Low levels of a Coulomb-plus-square-root potential for bottomonium, bounded by tangent power laws

In the continuum in three dimensions, H = −0.2∇² + V(r), in GeV and GeV⁻¹, for two quarks of mass 5, with V(r) = −0.2/r + 0.7√r. A level (n,ℓ) has n radial nodes and angular momentum ℓ. Bound (0,0), (0,1), (1,0), (0,2), (1,1), (0,3), (2,0), (1,2) and (0,4), with errors relative to each level's kinetic energy.

Bounds are rounded outwards (lower ones down, upper ones up). Errors and gaps come from the printed numbers.

Here V′ = 0.2/r² + 0.35/√r is positive, and V″ = −0.4/r³ − 0.175/r^(3/2). If V is a convex function of h(r), each tangent c + a h lies below V and bounds every level from below, by min–max. Concavity gives upper bounds. Any contact radius t is valid. The tables round the best t, and give the tangent's a and c, the level in the potential a h, and the bound that results. Errors are measured from the middle of the node count's intervals, in the last table.

For h = −1/r, rV″ + 2V′ = 0.525/√r is positive, so V is convex in h. Then a = 0.2 + 0.35t^(3/2) and c = 1.05√t. The Coulomb levels give E ≥ c − 1.25a²/N², with N = n + ℓ + 1. This is best where t³V′ = 0.2t + 0.35t^(5/2) equals 0.4N².
level | N | t | a | c | level of a h | lower | error
(0,0) | 1 | 0.85 | 0.4743 | 0.9681 | −0.2812 | 0.686 | 32%
(0,1) | 2 | 1.67 | 0.9553 | 1.3569 | −0.2852 | 1.071 | 23%
(1,0) | 2 | 1.67 | 0.9553 | 1.3569 | −0.2852 | 1.071 | 59%
(0,2) | 3 | 2.4 | 1.50132 | 1.6267 | −0.3131 | 1.313 | 17%
(1,1) | 3 | 2.4 | 1.50132 | 1.6267 | −0.3131 | 1.313 | 46%
(0,3) | 4 | 3.1 | 2.1103 | 1.8487 | −0.3479 | 1.500 | 13%
(2,0) | 3 | 2.4 | 1.50132 | 1.6267 | −0.3131 | 1.313 | 70%
(1,2) | 4 | 3.1 | 2.1103 | 1.8487 | −0.3479 | 1.500 | 37%
(0,4) | 5 | 3.7 | 2.691 | 2.0197 | −0.3621 | 1.657 | 11%

For h = r², rV″ − V′ = −0.6/r² − 0.525/√r is negative, so V is concave in h. Then a = 0.1/t³ + 0.175/t^(3/2) and c = 0.525√t − 0.3/t. The oscillator gives E ≤ c + M√(0.2a), with M = 4n + 2ℓ + 3. This is best where t³V′ = 0.2t + 0.35t^(5/2) equals 0.1M².
level | M | t | a | c | level of a h | upper | error
(0,0) | 3 | 1.28 | 0.16853 | 0.3596 | 0.5508 | 0.911 | 42%
(0,1) | 5 | 2 | 0.07437 | 0.5925 | 0.6098 | 1.203 | 21%
(1,0) | 7 | 2.7 | 0.04453 | 0.7516 | 0.6606 | 1.413 | 44%
(0,2) | 7 | 2.7 | 0.04453 | 0.7516 | 0.6606 | 1.413 | 14%
(1,1) | 9 | 3.4 | 0.030458 | 0.8798 | 0.7024 | 1.583 | 32%
(0,3) | 9 | 3.4 | 0.030458 | 0.8798 | 0.7024 | 1.583 | 11%
(2,0) | 11 | 4 | 0.023438 | 0.9750 | 0.7531 | 1.729 | 43%
(1,2) | 11 | 4 | 0.023438 | 0.9750 | 0.7531 | 1.729 | 26%
(0,4) | 11 | 4 | 0.023438 | 0.9750 | 0.7531 | 1.729 | 8.6%

For h = √r, rV″ + V′/2 = −0.3/r² is negative, so V is concave in h. Then a = 0.4/t^(3/2) + 0.7 and c = −0.6/t. By scaling, E ≤ c + 0.2ε(5a)^(4/5), where ε is a node-count bound for −∇² + √r.
level | ε | t | a | c | level of a h | upper | error
(0,0) | 1.8334 | 1.11 | 1.0420 | −0.5405 | 1.3733 | 0.833 | 16%
(0,1) | 2.3005 | 1.9 | 0.85273 | −0.31579 | 1.46784 | 1.153 | 4.8%
(1,0) | 2.5507 | 2.4 | 0.80758 | −0.2500 | 1.5582 | 1.309 | 13%
(0,2) | 2.6576 | 2.6 | 0.79541133 | −0.230769 | 1.603870 | 1.3732 | 2.0%
(1,1) | 2.8544 | 3 | 0.77698 | −0.2000 | 1.6906 | 1.491 | 5.6%
(0,3) | 2.9545 | 3.3 | 0.766725 | −0.18182 | 1.73142 | 1.5496 | 1.1%
(2,0) | 3.0512 | 3.5 | 0.76109 | −0.1714 | 1.7776 | 1.607 | 9.7%
(1,2) | 3.1204 | 3.7 | 0.75620 | −0.1622 | 1.8085 | 1.647 | 3.2%
(0,4) | 3.2124 | 3.9 | 0.75193535 | −0.1538462 | 1.8534463 | 1.6997 | 0.71%

A validated node count gives the true levels. They are shown with the gap between the best bounds above, the uncertified kinetic energy and mean radius, and the local power 1 + rV″/V′ there:
level | E between | envelope gap | ⟨T⟩ | ⟨r⟩ | power
(0,0) | 0.7835 and 0.7836 | 49% | 0.301 | 1.14 | 0.02
(0,1) | 1.1386 and 1.1387 | 27% | 0.300 | 1.94 | 0.24
(1,0) | 1.2659 and 1.2660 | 72% | 0.331 | 2.47 | 0.31
(0,2) | 1.36673 and 1.36674 | 19% | 0.324 | 2.66 | 0.33
(1,1) | 1.4717 and 1.4718 | 51% | 0.346 | 3.16 | 0.36
(0,3) | 1.54581 and 1.54582 | 14% | 0.348 | 3.32 | 0.37
(2,0) | 1.5708 and 1.5709 | 79% | 0.371 | 3.65 | 0.39
(1,2) | 1.6352 and 1.6353 | 40% | 0.367 | 3.80 | 0.39
(0,4) | 1.69706 and 1.69707 | 11% | 0.372 | 3.94 | 0.40

Of the eight steps between these levels in order of energy, the envelopes prove (0,0) < (0,1), (1,0) < (0,2), (1,1) < (0,3) and (1,2) < (0,4). Convexity in −1/r itself (Baumgartner–Grosse–Martin) puts (1,0) above (0,1), (1,1) above (0,2), (2,0) above (1,1) and (1,2) above (0,3), in fact by 0.13, 0.11, 0.099 and 0.089. Concavity in r² puts (1,0) below (0,2), (1,1) below (0,3), (2,0) below (1,2) and (1,2) below (0,4), in fact by 0.10, 0.074, 0.064 and 0.062.